One electron on the bare nuclei of C₄H₆ (SMILES C=C=CC)

The 10 nuclei of C₄H₆ are fixed by this idealized Z-matrix, in bohr and degrees:
C1
C2 C1 2.45
C3 C2 2.45 C1 180
C4 C3 2.8 C2 125
H5 C1 2.05 C2 121 C4 −90
H6 C1 2.05 C2 121 H5 180
H7 C3 2.05 C2 118 C4 180
H8 C4 2.05 C3 110 C2 120
H9 C4 2.05 C3 110 C2 −120
H10 C4 2.05 C3 112 C2 0
One nonrelativistic electron in ℝ³ has H = −½Δ − Σ Zᵢ/rᵢ in atomic units. We enclose the deepest levels of this ion, C₄H₆²⁹⁺.

Bounds are rounded outwards (lower ones down, upper ones up). Percentages come from the printed numbers.

Near a nucleus Z, the other 9 attract by Φ + U₁ + U₂ + …, where the multipole Uₗ has the angular mean square (Mₗrˡ)²/(2l+1), so M₁ is the field. Its 1s level should be near e = −Z²/2 − Φ. Distances are shown rounded, but all sums use them unrounded.
C1: Φ = 6/2.45 + 6/4.9 + 6/6.90 + 2×1/2.05 + 1/6.14 + 2×1/8.21 + 1/6.72 ≈ 6.074, so e ≈ −24.074. The fields, 1.0 from C2, 0.25 from C3, 0.24 from H5, 0.24 from H6 and 5 more, combine to M₁ = 1.20; M₂ = 0.481 and M₃ = 0.243.
C2: Φ = 2×6/2.45 + 6/4.66 + 2×1/3.92 + 1/3.86 + 2×1/5.97 + 1/4.97 ≈ 7.490, so e ≈ −25.490. The fields, 1.0 from C1, 1.0 from C3, 0.28 from C4, 0.067 from H7 and 5 more, combine to M₁ = 0.302; M₂ = 0.896 and M₃ = 0.014.
C3: Φ = 6/4.9 + 6/2.45 + 6/2.8 + 2×1/6.21 + 1/2.05 + 2×1/3.996 + 1/4.04 ≈ 7.374, so e ≈ −25.374. The fields, 1.0 from C2, 0.77 from C4, 0.25 from C1, 0.24 from H7 and 5 more, combine to M₁ = 0.854; M₂ = 0.538 and M₃ = 0.271.
C4: Φ = 6/6.90 + 6/4.66 + 6/2.8 + 2×1/8.10 + 1/4.15 + 3×1/2.05 ≈ 6.251, so e ≈ −24.251. The fields, 0.77 from C3, 0.28 from C2, 0.24 from H8, 0.24 from H9 and 5 more, combine to M₁ = 0.958; M₂ = 0.232 and M₃ = 0.209.

Cutting space into disjoint balls and their exterior, with Neumann conditions, lowers every level. For a nucleus alone in a ball of radius d, the slopes of hydrogen's regular s and p solutions at Zd give floors, in units of Z²: C (d = 0.9) has its first two levels above −0.504×36 and −0.183×36; H (d = 0.6) has no level under −2.557. In C2's ball the others attract by at most Σ Z/(distance − 0.9) ≈ 2×6/1.55 + 6/3.76 + 2×1/3.02 + 1/2.96 + 2×1/5.07 + 1/4.07, which rounds up to 11.0. The exterior's potential is harmonic, so it is lowest on some ball's surface. For each ball, here are that attraction, the floors under its first two levels, and the floor under the potential on its surface.
ball | others | first | second | surface
C1 | 8.8 | −27.0 | −15.4 | −15.5
C2 | 11.0 | −29.2 | −17.6 | −17.7
C3 | 10.8 | −29.0 | −17.4 | −17.5
C4 | 9.0 | −27.2 | −15.6 | −15.7
H7 (the worst H) | 9.8 | −12.4 | – | −11.5
So at most 4 levels lie under ρ = −17.7, set by C2's surface, and the ground energy is at least −29.2, against −450 for the united atom.

With that count, Temple's lower bound lies about σ²/(−17.7 − e) under the energy of a trial function with variance σ². A plain 1s has σ² ≈ M₁²/Z² + 9M₂²/2Z⁴ + 45M₃²/Z⁶. The factor 1 + Σ Uₗ(1/(lZ²) + r/((l+1)Z)), over l ≤ L, cancels those multipoles and gains about 9M₁²/4Z⁴ + 15M₂²/2Z⁶ + 525M₃²/8Z⁸.
C1: σ² ≈ 1.20²/36 + 0.481²/288 + 0.243²/1037 ≈ 0.041, and with every remainder bounded it is at most 0.041, costing 0.041/6.37 = 0.0064. Polarizing gains 0.0025 + 3.7×10⁻⁵ + 2.3×10⁻⁶, and leaves σ² ≤ 0.0013, 0.00017, 8.4×10⁻⁵ for L = 1, 2, 3.
C2: σ² ≈ 0.302²/36 + 0.896²/288 + 0.014²/1037 ≈ 0.0053, and with every remainder bounded it is at most 0.0055, costing 0.0055/7.79 = 0.00071. Polarizing gains 0.00016 + 0.00013 + 7.7×10⁻⁹, and leaves σ² ≤ 0.0029, 2.5×10⁻⁵, 2.4×10⁻⁵ for L = 1, 2, 3.
C3: σ² ≈ 0.854²/36 + 0.538²/288 + 0.271²/1037 ≈ 0.021, and with every remainder bounded it is at most 0.022, costing 0.022/7.67 = 0.0029. Polarizing gains 0.0013 + 4.7×10⁻⁵ + 2.9×10⁻⁶, and leaves σ² ≤ 0.0012, 0.00013, 2.9×10⁻⁵ for L = 1, 2, 3.
C4: σ² ≈ 0.958²/36 + 0.232²/288 + 0.209²/1037 ≈ 0.026, and with every remainder bounded it is at most 0.027, costing 0.027/6.55 = 0.0041. Polarizing gains 0.0016 + 8.7×10⁻⁶ + 1.7×10⁻⁶, and leaves σ² ≤ 0.00038, 9.3×10⁻⁵, 3.7×10⁻⁵ for L = 1, 2, 3.

Lehmann's method treats the 4 functions together: if (H−λ)(H−ρ) is negative on the span of m of them, m levels lie between λ and ρ. Terms between sites are bounded by Cauchy–Schwarz. This and Ritz's upper bounds take 0.4 s of interval arithmetic. The table has each level's enclosure without polarization, its widths before rounding as L grows, and the best enclosure.
level | near | L=0 | widths at L=1, 2, 3 | best | width/Φ
1 | C2 | [−25.49110, −25.49037] | 0.0004, 2×10⁻⁵, 2×10⁻⁵ | [−25.49069, −25.49066] | 0.0004%
2 | C3 | [−25.3769, −25.3740] | 0.0002, 3×10⁻⁵, 2×10⁻⁵ | [−25.37539, −25.37536] | 0.0004%
3 | C4 | [−24.2555, −24.2514] | 6×10⁻⁵, 1×10⁻⁵, 6×10⁻⁶ | [−24.253115, −24.253108] | 0.0001%
4 | C1 | [−24.0808, −24.0742] | 0.0002, 3×10⁻⁵, 1×10⁻⁵ | [−24.07684, −24.07681] | 0.0005%

The C levels spread over at least 1.41, from C2 up to C1. To more digits C1's e is in [−24.0742751, −24.0742750], so level 4 lies between 0.00253 and 0.00257 below it. The balls' −29.2 was 15% too low.